Frustrated O(2) quantum rotors on the triangular lattice

Each site of the infinite triangular lattice has a unit vector n with 2 components, whose squared angular momentum L² has levels l². A site has 6 neighbours.
H = ½ Σ L_i² + 0.2 Σ_⟨ij⟩ n_i·n_j.
Bound the ground-state energy per site, e.

Bounds are rounded outwards (lower ones down, upper ones up). Gaps come from the printed bounds.

Write the coupling as −0.6n·γn, where the matrix γ has −1/6 on bonds. Since (Σ n)² ≥ 0 on each triangle, −1 ≤ γ ≤ 1/2, and dropping L² gives e ≥ −0.3. Next give each bond the share |γ_ij| of its ends' kinetic energy. Its ground state is rotation invariant, and there it is |γ_ij| times the pendulum L² − 1.2 cos θ, with cos θ = −n_i·n_j, which is tridiagonal on the zonal harmonics C_l, since cos θ C_l = ½(C_(l+1) + C_|l−1|). Its off-diagonal entries are negative, so putting any positive numbers in place of the C_l bounds it by the least ratio of a row's value to its C_l. Successive ratios C_l/C_(l−1) = 0.421, 0.135, 0.0674, 1, 1, … give at least −0.5066. The shares add up to ½ per site, so e ≥ −0.254.

Completing a square gives L_i² ≥ div F_i − F_i² for any tangent field F_i. For a matrix B = b(γ), let F_i be the part of (Bn)_i tangent to the sphere, and s = n_i·(Bn)_i. Then L_i² ≥ B_ii − s + s² − (Bn)_i², and s² − s ≥ −1/4. What is left of H is a quadratic form in unit vectors, which its extreme eigenvalue bounds, so
e ≥ ½ tr b − 1/8 − ½ max(b² + 1.2γ),
with the trace taken per site and the maximum over −1 ≤ γ ≤ 1/2. Closed walks give tr γ² = 6/6² = 1/6, tr γ³ = −12/6³ = −1/18, tr γ⁴ = 90/6⁴, tr γ⁵ = −360/6⁵ and tr γ⁶ = 2040/6⁶, while tr γ = 0.
b = 0.717 − 0.677γ has tr b = 0.717 and b² + 1.2γ = 0.514089 + 0.229182γ + 0.458329γ² ≤ 0.7433, so e ≥ −0.139.
b = 0.802 − 0.843γ − 0.399γ² has tr b = 0.7355 and b² + 1.2γ = 0.643204 − 0.152172γ + 0.070653γ² + 0.672714γ³ + 0.159201γ⁴ ≤ 0.6789, so e ≥ −0.097.
b = 0.808 − 0.777γ − 0.566γ² − 0.343γ³ has tr b ≈ 0.73272 and b² + 1.2γ = 0.652864 − 0.055632γ − 0.310927γ² + 0.325276γ³ + 0.853378γ⁴ + 0.388276γ⁵ + 0.117649γ⁶ ≤ 0.6553, so e ≥ −0.087.
The spherical model's b = √(0.6 − 1.2γ) has tr b ≥ 0.7040 by Gauss quadrature, so e ≥ −0.073.

From above, independent rotors with |ψ|² = exp(κ cos θ), about axes that sum to zero on each triangle, have ⟨cos θ⟩ = m(κ) = I₁(κ)/I₀(κ) and energy (1/8)κm − 0.3m². At κ = 0.86, m = 0.3946 and e ≤ −0.004. Let |ψ|² be the distribution of the directions of Gaussian vectors, each component with covariance R = (0.6 + 0.22 − 1.2γ)^(−1/2). Their correlation ρ ≤ −0.110 across bonds gives ⟨n_i·n_j⟩ = (π/4)ρ ₂F₁(½, ½; 2; ρ²) ≤ −0.0865. The kinetic energy is ⅛ of the Fisher information under rotations, which forgetting the lengths can't raise. So it is at most ¼(R_ii (R⁻¹)_ii − 1) ≤ 0.0233, and e ≤ 0.0233 − 0.6 × 0.0865 ≤ −0.028.

The table collects the lower bounds, by the degree of b. Gaps to −0.028 are relative to the best trial state's |e|, 0.028.
method | e ≥ | gap | seconds
single bonds | −0.254 | 807% | –
degree 1 | −0.139 | 396% | 0.01
degree 2 | −0.097 | 246% | 0.008
degree 3 | −0.087 | 211% | 0.01
degree 5 | −0.078 | 179% | 0.03
degree 8 | −0.075 | 168% | 0.09
square root | −0.073 | 161% | 0.1
So −0.073 ≤ e ≤ −0.028. Second-order perturbation theory gives −(3 × 0.04)/2 ≈ −0.060, which isn't excluded.

With the coupling scaled, and the better lower bound's gap relative to the size of the upper bound:
factor | e ≥ (bonds) | e ≥ (square root) | e ≤ | state | gap
1/8 | −0.00558 | −0.00171 | −0.00055 | Gaussian | 211%
1/4 | −0.02178 | −0.00631 | −0.00214 | Gaussian | 195%
1/2 | −0.0793 | −0.0221 | −0.0080 | Gaussian | 176%
2 | −0.687 | −0.228 | −0.118 | product | 93%
4 | −1.659 | −0.621 | −0.484 | product | 28%
16 | −8.088 | −3.517 | −3.312 | product | 6.2%